A one-dimensional complex A₃B₃ with contact forces

The real line holds three bosons A of mass 1 and charge −1 and three bosons B of mass 9 and charge 1. H = Σpᵢ²/2mᵢ + Σgᵢⱼδ(xᵢ − xⱼ) over 15 pairs (ħ = 1), with the charges' products g(AA) = 1, g(AB) = −1 and g(BB) = 1. Is A₃B₃ stable, and where is the bottom E of its spectrum?

Decimal bounds are rounded outwards (lower ones down, upper ones up). Percentages come from the printed bounds.

A pair of reduced mass μ has the cusp exp(−κ|x|), with κ = −μg: κ(AA) = −1 × 1/2 = −1/2, κ(AB) = 1 × 9/10 = 9/10 and κ(BB) = −1 × 9/2 = −9/2. So AB is bound at −½ × 9/10 × 1 = −9/20.

Hall–Post: the internal kinetic energy is the sum of the pairs' relative ones with weights (mᵢ + mⱼ)/30, and each weight divides that pair's energy. Dropping the AA and BB repulsion leaves E ≥ −9 × (9/20)/(1/3) = −243/20 = −12.1500.

Barta: E is at least the least Hψ/ψ of any positive ψ. The product ψ of the 15 cusps cancels every δ, and decays in each gap at the rate a = Σκ of the pairs spanning it. With vᵢ = −∂ᵢ ln ψ/mᵢ, the ten orderings up to reflection have
ordering | a | v | Hψ/ψ = −Σ½mv²
AAABBB | 17/10, 22/5, 81/10, −18/5, −63/10 | −17/10, −27/10, −37/10, 13/10, 3/10, −7/10 | −443/20
AABABB | 17/10, 22/5, −11/2, −18/5, −63/10 | −17/10, −27/10, 11/10, −19/10, 3/10, −7/10 | −299/20
AABBAB | 17/10, 22/5, −11/2, −32/5, −63/10 | −17/10, −27/10, 11/10, 1/10, −1/10, −7/10 | −1279/100
AABBBA | 17/10, 22/5, −11/2, −32/5, 17/10 | −17/10, −27/10, 11/10, 1/10, −9/10, 17/10 | −1567/100
ABAABB | 17/10, −32/5, −11/2, −18/5, −63/10 | −17/10, 9/10, −9/10, −19/10, 3/10, −7/10 | −991/100
ABABAB | 17/10, −32/5, −11/2, −32/5, −63/10 | −17/10, 9/10, −9/10, 1/10, −1/10, −7/10 | −31/4
ABABBA | 17/10, −32/5, −11/2, −32/5, 17/10 | −17/10, 9/10, −9/10, 1/10, −9/10, 17/10 | −1063/100
ABBAAB | 17/10, −32/5, −11/2, −32/5, −63/10 | −17/10, 9/10, −1/10, 9/10, −1/10, −7/10 | −31/4
BAAABB | −63/10, −32/5, −11/2, −18/5, −63/10 | 7/10, 1/10, −9/10, −19/10, 3/10, −7/10 | −703/100
BAABAB | −63/10, −32/5, −11/2, −32/5, −63/10 | 7/10, 1/10, −9/10, 1/10, −1/10, −7/10 | −487/100
The least value, in AAABBB, proves E ≥ −443/20 = −22.1500. The rate between AB and A₂B₂ is −32/5, so ψ is not normalizable and is no trial state.

The v need not be a gradient. Squaring ∂ᵢ + mᵢvᵢ proves E ≥ −max Σ½mv² whenever the separation speeds of two neighbours, before and after their exchange, add up to at least −2g: −2 for AA, 2 for AB and −2 for BB. The optimum rounds to this, with v reversed and negated in mirror images.
ordering | v | Σ½mv²
AAABBB | −0.24, −1.24, −2.24, 0.41, 0, 0 | 4.06285
AABABB | −0.89, −1.89, −0.17, −0.82, 0.57, 0 | 4.1104
AABBAB | −0.83, −1.83, 0.3, −0.43, 0.18, 0.42 | 4.06595
AABBBA | −0.92, −1.92, 0.31, 0, −0.18, 1.58 | 4.09285
ABAABB | −1.3, −0.38, −0.1, −1.1, 0.66, 0 | 4.065
ABABAB | −1.67, −0.44, −0.57, 0.05, 0.29, 0.6 | 4.1014
ABABBA | −1.55, −0.27, −0.5, 0.5, −0.17, 1.52 | 4.06455
ABBAAB | −1.33, 0.15, −0.58, 0.8, −0.2, 0.52 | 4.0563
BAAABB | −0.49, 0.59, −0.41, −1.41, 0.62, 0 | 4.0624
BAABAB | −0.65, 0.12, −0.88, 0.12, 0.09, 0.61 | 4.03895
In AABBBA, for instance, AA has 2 × (−1) = −2, AB has 2.23 − 0.23 = 2 with ABABBA, BB has 2 × (−0.31) = −0.62, BB has 2 × (−0.18) = −0.36 and BA has 1.76 + 0.24 = 2 with AABBAB. Hence E ≥ −4.1104.

For an upper bound, let the rate in a gap depend freely on the two groups that it separates: a = 1.3 for A–A₂B₃, 1.5 for B–A₃B₂, 3.4 for A₂–AB₃, 1.2 for AB–A₂B₂, 3.6 for B₂–A₃B, 6.3 for A₃–B₃ and 2 for A₂B–AB₂.
ordering | probability | v | Σ½mv² | contacts Σga
AAABBB | 0.0067 | −1.3, −2.1, −2.9, 0.3, 7/30, 1/6 | 8.030 | 1.3 + 3.4 − 6.3 + 3.6 + 1.5 = 3.5
AABABB | 0.0212 | −1.3, −2.1, 7/45, −1.6, 7/30, 1/6 | 4.809 | 1.3 − 3.4 − 2 − 3.6 + 1.5 = −6.2
AABBAB | 0.0635 | −1.3, −2.1, 7/45, 4/45, −0.3, 1/6 | 3.364 | 1.3 − 3.4 + 2 − 1.2 − 1.5 = −2.8
AABBBA | 0.0733 | −1.3, −2.1, 7/45, 4/45, −1/90, 1.3 | 4.040 | 1.3 − 3.4 + 2 + 1.2 − 1.3 = −0.2
ABAABB | 0.0600 | −1.3, 1/90, −0.8, −1.6, 7/30, 1/6 | 2.816 | −1.3 − 1.2 + 2 − 3.6 + 1.5 = −2.6
ABABAB | 0.1799 | −1.3, 1/90, −0.8, 4/45, −0.3, 1/6 | 1.371 | −1.3 − 1.2 − 2 − 1.2 − 1.5 = −7.2
ABABBA | 0.2076 | −1.3, 1/90, −0.8, 4/45, −1/90, 1.3 | 2.047 | −1.3 − 1.2 − 2 + 1.2 − 1.3 = −4.6
ABBAAB | 0.1799 | −1.3, 1/90, −4/45, 0.8, −0.3, 1/6 | 1.371 | −1.3 + 1.2 − 2 + 1.2 − 1.5 = −2.4
BAAABB | 0.0520 | −1/6, 0.3, −0.8, −1.6, 7/30, 1/6 | 2.140 | −1.5 + 1.2 + 2 − 3.6 + 1.5 = −0.4
BAABAB | 0.1559 | −1/6, 0.3, −0.8, 4/45, −0.3, 1/6 | 0.6956 | −1.5 + 1.2 − 2 − 1.2 − 1.5 = −5
The unrounded entries give E ≤ −1.9665, and sums of 3, 8 and 24 such functions, which lack in–out correlation between identical particles, give −2.0470, −2.0836 and −2.1388 (1.3 s).

Against E ≤ −2.1388, relative gaps are 468% for Hall–Post, 936% for Barta and 91% for the unrounded v, whose bound is −4.0777 (40 ms). Dropping the AA repulsion lowers that to −6.137. Dropping the BB repulsion lowers that to −5.083.

The same bound on the fragments gives thresholds of at least −3.2868 for A + A₂B₃, at least −2.3267 for AB + A₂B₂, at least −2.2287 for B + A₃B₂, at least −1.9783 for A₂ + AB₃, at least −1.8487 for A₂B + AB₂, at least −0.7528 for B₂ + A₃B and 0 for A₃ + B₃. The upper bound is not below the value for A + A₂B₃, so stability is left open.